Ising model on the hcp lattice: how to share the energy among clusters

The infinite hcp lattice consists of the integer points (x, y, z) with x − y ≡ 0 mod 3 for even z and x − y ≡ 1 mod 3 for odd z, with metric R² = x² + xy + y² + 2z². Each site has a spin σ = ±1, and H = Σ J σᵢσⱼ, counting each pair once, with couplings labelled by symmetry class.

class | R² | example | pairs per site
1 | 3 | (0,0,0) to (1,1,0), Δz = 0 | 3
1′ | 3 | (0,0,0) to (1,0,1), Δz = ±1 | 3
2 | 6 | (0,0,0) to (0,2,1) | 3
4 | 9 | (0,0,0) to (2,1,1), Δz = ±1 | 6

Bound the ground-state energy per site, E₀, for (J₁, J₁′, J₂, J₄) = (4, 4, −3, 3), (6, 3, 2, 2) and (6, −4, 3, 2).

With spatial averages C = ⟨σᵢσⱼ⟩, the energy per site is E = 3J₁C₁ + 3J₁′C₁′ + 3J₂C₂ + 6J₄C₄. If a cluster's energy ε averages to E over its symmetry images, then E₀ ≥ min ε. Equal shares divide each coefficient by the number of such terms in the cluster. Optimized shares, from a linear program, move weight between terms that are congruent under the lattice's symmetries. Consistent marginals also allow differences of congruent products that are not in H, which average to zero too. Every bound is checked exactly on all states. The clusters need not be nested, and a site's letter also stands for its value.

sites | cluster | terms in C₁, C₁′, C₂, C₄ | states up to symmetry
6 | a (2,−1,0), b (0,0,0), c (1,1,0), d (1,0,1), e (2,1,1), f (0,2,1) | 6, 5, 2, 2 | 24
8 | a (1,0,−1), b (2,−1,0), c (0,0,0), d (1,1,0), e (0,−1,1), f (1,0,1), g (−1,1,1), k (0,0,2) | 6, 11, 2, 2 | 88
10 | a (2,−1,0), b (0,0,0), c (3,0,0), d (1,1,0), e (−1,2,0), f (2,2,0), g (0,3,0), k (1,0,1), l (2,1,1), m (0,2,1) | 15, 9, 6, 6 | 208
13 | a (1,0,−1), b (2,1,−1), c (0,2,−1), d (2,−1,0), e (0,0,0), f (3,0,0), g (1,1,0), k (−1,2,0), l (2,2,0), m (0,3,0), o (1,0,1), p (2,1,1), r (0,2,1) | 18, 18, 12, 12 | 872

The 6-site cluster can be checked by hand. The table below lists its states up to symmetry and a flip of all spins, with their sums of the terms in C₁, C₁′, C₂, C₄, and their energies.
For (4, 4, −3, 3), equal shares for (C₁, C₁′, C₂, C₄) are (2, 12/5, −9/2, 9), which gives ε₁ ≥ −167/5. Adding −(19/4)(ab + ef) + (19/8)(ac + bc + de + df) + (9/40)(ad + bd + ce + cf) − (9/10)cd, which averages to 0, gives ε₁′ ≥ −23.
For (6, 3, 2, 2), equal shares are (3, 9/5, 3, 6), which gives ε₂ ≥ −93/5. Adding (1/2)(ab + ef) − (1/4)(ac + bc + de + df) + (9/20)(ad + bd + ce + cf) − (9/5)cd, which averages to 0, gives ε₂′ ≥ −13.
For (6, −4, 3, 2), equal shares are (3, −12/5, 9/2, 6), which gives ε₃ ≥ −171/5. Adding (19/5)(ab + ef) − (19/10)(ac + bc + de + df), which averages to 0, gives ε₃′ ≥ −19.

abcdef | sums of its terms | 10ε₁ | 2ε₁′ | 5ε₂ | ε₂′ | 10ε₃ | 5ε₃′
++++++ | 6, 5, 2, 2 | 330 | 66 | 225 | 45 | 270 | 135
+++++− | 2, 3, 0, 0 | 112 | 31 | 57 | 10 | −12 | −25
++++−− | 2, 1, −2, −2 | −26 | −26 | −51 | −11 | −174 | −49
+++−++ | 2, −1, 2, 2 | 106 | 4 | 111 | 25 | 294 | 185
+++−+− | 2, −3, 0, 0 | −32 | 4 | 3 | 1 | 132 | 47
+++−−− | 6, −5, −2, −2 | −90 | −18 | −45 | −9 | 90 | 45
++−++− | −2, 1, 0, 0 | −16 | −10 | −21 | −1 | −84 | −23
++−+−− | −2, 3, −2, −2 | −58 | −46 | −93 | −13 | −342 | −95
++−−++ | −2, −3, 2, 2 | −22 | −46 | 33 | 5 | 222 | 187
++−−+− | −2, −1, 0, 0 | −64 | −25 | −39 | −10 | −36 | 1
+−+++− | −2, 1, 2, −2 | −286 | −40 | −51 | −13 | −114 | −95
+−++−+ | −2, 1, −2, 2 | 254 | 68 | 9 | −1 | −54 | −65
+−+−+− | −2, −1, 2, −2 | −334 | −46 | −69 | −13 | −66 | −71
+−+−−+ | −2, −1, −2, 2 | 206 | 62 | −9 | −1 | −6 | −41

For (4, 4, −3, 3), take σ = −1 only where x + y ≡ 0 mod 2 (4-site cell, B19 order). Its moments (C₁, C₁′, C₂, C₄) are (−1/3, −1/3, 1, −1/3), so E₀ ≤ −23. The table gives a lowest state of each cluster under equal shares, and its lower bounds. Gaps, in brackets, are relative to the ordering energy (a uniformly random configuration’s energy minus this one’s), 23. Consistent marginals gain nothing over optimized shares on these clusters. An entry “same” repeats the bound to its left.

sites | lowest state | equal | optimized
6 | +−+−+− | −167/5 (45%) | −23
8 | ++−−++−− | −377/11 (49%) | −23
10 | ++−−−++−++ | −23 | same
13 | ++−+−+−+−+++− | −23 | same

So E₀ = −23. On 6 sites equal shares pick +−+−+−, which, averaged over the cluster's symmetries, gives ⟨ac⟩ = 0 but ⟨ab⟩ = −1, although these are congruent.

For (6, 3, 2, 2), take σ = −1 only where z ≡ 0 mod 2 (2-site cell). Its moments are (1, −1, −1, −1), so E₀ ≤ −9. Gaps, in brackets, are relative to the ordering energy, 9.

sites | lowest state | equal | optimized | marginals
6 | ++−+−− | −93/5 (107%) | −13 (44%) | same
8 | +−+−+−+− | −255/11 (158%) | −13 (44%) | same
10 | +++−+++−−− | −87/5 (93%) | −10 (11%) | −102/11 (3.0%)
13 | +++−−−+−−−+++ | −15 (67%) | −10 (11%) | −102/11 (3.0%)

So −102/11 ≤ E₀ ≤ −9. On 6 sites equal shares pick ++−+−−, which gives ⟨cd⟩ = −1 but ⟨ad⟩ = 1. On 10 sites optimized shares still allow +++−++−+−− (1/2) and +−−+++−+−− (1/2), which give ⟨adek⟩ = −1/3 but ⟨abck⟩ = 1/3.

For (6, −4, 3, 2), take σ = −1 only where y ≡ 0, 1 mod 4 (8-site cell). Its moments are (−1/3, 1/3, −1/3, −1/3), so E₀ ≤ −17. Gaps, in brackets, are relative to the ordering energy, 17. Consistent marginals gain nothing over optimized shares on these clusters.

sites | lowest state | equal | optimized
6 | ++−+−− | −171/5 (101%) | −19 (12%)
8 | ++−+−+−− | −357/11 (91%) | −19 (12%)
10 | +++−−−++−− | −17 | same
13 | ++−+−−+−+−++− | −17 | same

So E₀ = −17.

The linear programs for the two largest clusters took 0.08 s on 10 sites and 0.3 s on 13 sites.